A particle in a dodecomino with three partitions

A B · · ·
C D E F G
H I J K L

A to L are unit squares. Walls of zero thickness stand between B and D, between F and G and between H and I. Bound the lowest eigenvalue λ of the continuum −∇² in the lettered region, with ψ = 0 on its walls. How is the kinetic energy shared between the directions?

Bounds, including the ranges in percent, are rounded outwards (lower ones down, upper ones up). Gaps and those ranges come from the printed bounds.

Enlarging the region lowers λ, so the enclosing 5×3 box gives λ ≥ π²(1/25 + 1/9) ≥ 1.491. Rounding it into a disc of the same area 12 also lowers it (Faber–Krahn), so λ ≥ 2.4048²π/12 ≥ 1.514. Along a wall-to-wall chord of length ℓ, the kinetic energy is at least π²/ℓ² per unit probability. Summed over the axis-parallel chords through a point, 1/ℓ² is 1/16 + 1/9 = 25/144 in C; 1/16 + 1/4 = 5/16 in D, E, F, I, J, K and L; 1/9 + 1/4 = 13/36 in A; 1/9 + 1 = 10/9 in H; 1/4 + 1 = 5/4 in B and G. So λ ≥ 25π²/144 ≥ 1.713.

The inscribed 3×2 rectangle DEFIJK gives λ ≤ 13π²/36 ≤ 3.565. A better trial state mixes the normalized ground states of three rectangles, each extended by zero: u₁ on DEFIJK (3×2, level 3.565), u₂ on CDEF (4×1, level 10.49) and u₃ on IJKL (4×1, level 10.49). Where they overlap, (∫uᵢuⱼ, ∫∇uᵢ·∇uⱼ) is (0.534, 1.65) for u₁u₂ and u₁u₃. These are rounded to the safe side, and ψ = 25u₁ + u₂ + u₃ has ∫ψ² ≥ 680.4 and ∫|∇ψ|² ≤ 2414.105, so λ ≤ 3.549.

Hersch's method gives each shared edge its own number p, and adds p∫ψ² over that edge to the energy on one side and −p∫ψ² on the other, which changes nothing in total. Each square then separates into intervals with these Robin coefficients at their ends (∞ at walls), and λ is at least the lowest square's level. The table gives each interval's two coefficients and its ground state, with rounded constants and coordinates measured within the square, and adds up the exact levels, each rounded down.

square | x ends: ground state | y ends: ground state | level ≥
A | (∞, 2.59): sin(2.40x) | (−1.71, ∞): sinh(1.57(1−y)) | 5.73 − 2.46 = 3.27
B | (−2.59, ∞): sinh(2.56(1−x)) | (∞, ∞): sin(πy) | −6.55 + 9.86 = 3.31
C | (∞, −0.92): sin(0.486x) | (2.59, 1.71): cos(1.75y − 0.98) | 0.23 + 3.06 = 3.29
D | (0.92, −0.42): sin(0.312x + 0.33) | (0.39, ∞): sin(1.79(1−y)) | 0.09 + 3.18 = 3.27
E | (0.42, 0.46): cos(0.905x − 0.43) | (0, ∞): cos(πy/2) | 0.81 + 2.46 = 3.27
F | (−0.46, ∞): sin(1.21(1−x)) | (−0.3, ∞): sin(1.35(1−y)) | 1.45 + 1.82 = 3.27
G | (∞, ∞): sin(πx) | (−2.59, ∞): sinh(2.56(1−y)) | 9.86 − 6.55 = 3.31
H | (∞, ∞): sin(πx) | (∞, −2.59): sinh(2.56y) | 9.86 − 6.55 = 3.31
I | (∞, −0.37): sin(1.29x) | (∞, −0.39): sin(1.27y) | 1.66 + 1.62 = 3.28
J | (0.37, 0.5): cos(0.898x − 0.39) | (∞, 0): sin(πy/2) | 0.80 + 2.46 = 3.26
K | (−0.5, 1.71): sin(0.502(1−x) + 0.29) | (∞, 0.3): sin(1.74y) | 0.25 + 3.03 = 3.28
L | (−1.71, ∞): sinh(1.57(1−x)) | (∞, 2.59): sin(2.40y) | −2.46 + 5.73 = 3.27

Hence λ ≥ 3.26, set by J. Subdividing tightens this. Each row below uses the optimal p on its grid for the lower bound, and Rayleigh–Ritz with piecewise biquadratic functions for the upper one. Graded parts grow as 1:3:5:… from both ends.

parts per side | numbers p | functions | lower | upper | gap/upper | time
1 | 13 | 27 | 3.28 | 3.47 | 5.5% | 5 ms
2 equal | 74 | 149 | 3.335 | 3.429 | 2.7% | 10 ms
4 equal | 340 | 681 | 3.369 | 3.418 | 1.4% | 30 ms
8 equal | 1448 | 2897 | 3.388 | 3.413 | 0.73% | 0.1 s
8 graded | 1448 | 2897 | 3.398 | 3.410 | 0.35% | 0.1 s
16 graded | 5968 | 11937 | 3.4050 | 3.4083 | 0.097% | 0.8 s

The certificate's 3.26 closes 91% of the gap between the chords' 1.713 and the upper bound 3.4083.

Let T be the ground state's kinetic energy along the x axis. Multiplying that term by t is the same as dividing lengths along the axis by √t, and the new level is at most 3.4083 + (t − 1)T.

t | lower | upper | hence
0.25 | 2.7134 | 2.7157 | T ≤ 0.927
0.64 | 3.0821 | 3.0857 | T ≤ 0.907
0.81 | 3.2353 | 3.2398 | T ≤ 0.911
1.21 | 3.5851 | 3.5915 | T ≥ 0.841
1.44 | 3.7806 | 3.7882 | T ≥ 0.846
4 | 5.795 | 5.815 | T ≥ 0.795

With 3.4050 ≤ λ ≤ 3.4083, T is 24% to 27% of λ along x (the best trial state has 25.8%).